Three strictly correlated electrons in a dot of 15 squares

In the continuous plane, the density ρ is constant on unit squares, listed with their lowest corners: A (1,0) 0.1, B (2,0) 0.1, C (0,1) 0.1, D (1,1) 0.2, E (2,1) 0.4, F (3,1) 0.3, G (4,1) 0.1, H (1,2) 0.3, J (2,2) 0.4, K (3,2) 0.3, L (4,2) 0.1, M (1,3) 0.1, P (2,3) 0.2, Q (3,3) 0.2, R (2,4) 0.1. Pairs at distance d repel with w = 1/d. V is the least mean repulsion of any plan, a joint distribution of the 3 positions with density ρ.

Bounds on V are rounded outwards (lower ones down, upper ones up). Gaps come from the printed numbers.

With ∫rρ = (7.8, 6.7) and ∫r²ρ = 41.00, the mean d² of a pair is at most (41.00 − 105.73/3) ≈ 5.76, which would need a fixed centre of mass. As w is falling and convex in d², V ≥ 1.250.

A plan on cell centres becomes a continuous one, with the same distances, when all particles slide together across their cells. This one gives V ≤ 1.523:
probability | cells | d² | repulsion, rounded
0.1 | AJQ | 5, 13, 2 | 0.447 + 0.277 + 0.707 = 1.431
0.1 | BHK | 5, 5, 4 | 0.447 + 0.447 + 0.500 = 1.394
0.1 | CFJ | 9, 5, 2 | 0.333 + 0.447 + 0.707 = 1.487
0.1 | DFP | 4, 5, 5 | 0.500 + 0.447 + 0.447 = 1.394
0.1 | DJL | 2, 10, 4 | 0.707 + 0.316 + 0.500 = 1.523
0.1 | EGP | 4, 4, 8 | 0.500 + 0.500 + 0.354 = 1.354
0.1 | EHK | 2, 2, 4 | 0.707 + 0.707 + 0.500 = 1.914
0.1 | EHQ | 2, 5, 5 | 0.707 + 0.447 + 0.447 = 1.601
0.1 | EKM | 2, 5, 5 | 0.707 + 0.447 + 0.447 = 1.601
0.1 | FJR | 2, 10, 4 | 0.707 + 0.316 + 0.500 = 1.523

For a lower bound, take any plan and round each coordinate up or down at random, independently and without bias, to a mesh of spacing h. That adds a variance of h²/6 on average, so if w″ ≤ κ the repulsion rises by at most κh²/6 for each pair and axis, or κh² in all. Lowering 1/d to (3c² − d²)/(2c³) for d < c makes κ = 2/c³. Whatever the plan, each cell's weight goes equally to its corners, giving node occupations m. So for any potential u on the nodes, the rounded plan costs at least the mesh bound, Σmu + min(repulsion − Σu), minimized over all their configurations. For h = 1 and c = 2.3, with an optimal u rounded:
y = 0, x = 1, 2, 3: m = 0.025, 0.05, 0.025; u = 0.037, 0.141, 0.146
y = 1, x = 0, 1, 2, 3, 4, 5: m = 0.025, 0.1, 0.2, 0.2, 0.1, 0.025; u = 0, 0.207, 0.389, 0.421, 0.273, 0.081
y = 2, x = 0, 1, 2, 3, 4, 5: m = 0.025, 0.15, 0.325, 0.35, 0.2, 0.05; u = 0.053, 0.329, 0.545, 0.597, 0.414, 0.137
y = 3, x = 1, 2, 3, 4, 5: m = 0.1, 0.25, 0.275, 0.15, 0.025; u = 0.28, 0.507, 0.536, 0.362, 0.123
y = 4, x = 1, 2, 3, 4: m = 0.025, 0.1, 0.125, 0.05; u = 0.093, 0.26, 0.312, 0.197
y = 5, x = 2, 3: m = 0.025, 0.025; u = 0.019, 0.047
Rounded down, Σmu is 1.1884 and the minimum is 0.0705, with particles at (2, 1), (4, 2) and (2, 4).

Finer meshes, with upper bounds from sliding plans across cells of side h (the best of which stands for V in gap/V), give
h | nodes | c | mesh bound | κh², rounded up | V ≥ | V ≤ | gap/V | time
1 | 26 | 2.3 | 1.258 | 0.165 | 1.093 | 1.523 | 30% | 0.02 s
1/2 | 81 | 2 | 1.342 | 0.063 | 1.279 | 1.435 | 11% | 0.08 s
1/3 | 166 | 1.9 | 1.363 | 0.033 | 1.330 | 1.422 | 6.5% | 0.6 s
1/4 | 281 | 1.8 | 1.379 | 0.022 | 1.357 | 1.417 | 4.2% | 3 s

Averages over the finest plan (uncertified):
one electron in | the others' centre | nearest neighbour
A, around (1.5, 0.5) | (2.9, 2.6) | 2.2
B, around (2.5, 0.5) | (2.7, 2.7) | 2.0
C, around (0.5, 1.5) | (3.0, 2.4) | 2.3
D, around (1.5, 1.5) | (3.2, 2.5) | 1.8
E, around (2.5, 1.5) | (2.7, 2.8) | 1.7
F, around (3.5, 1.5) | (2.2, 2.7) | 1.8
G, around (4.5, 1.5) | (2.2, 2.3) | 2.2
H, around (1.5, 2.5) | (3.1, 2.2) | 1.8
J, around (2.5, 2.5) | (2.7, 1.9) | 1.7
K, around (3.5, 2.5) | (2.0, 2.0) | 1.8
L, around (4.5, 2.5) | (2.1, 2.0) | 2.1
M, around (1.5, 3.5) | (2.9, 1.9) | 2.1
P, around (2.5, 3.5) | (2.7, 1.6) | 1.8
Q, around (3.5, 3.5) | (2.1, 1.9) | 2.0
R, around (2.5, 4.5) | (2.7, 1.8) | 2.4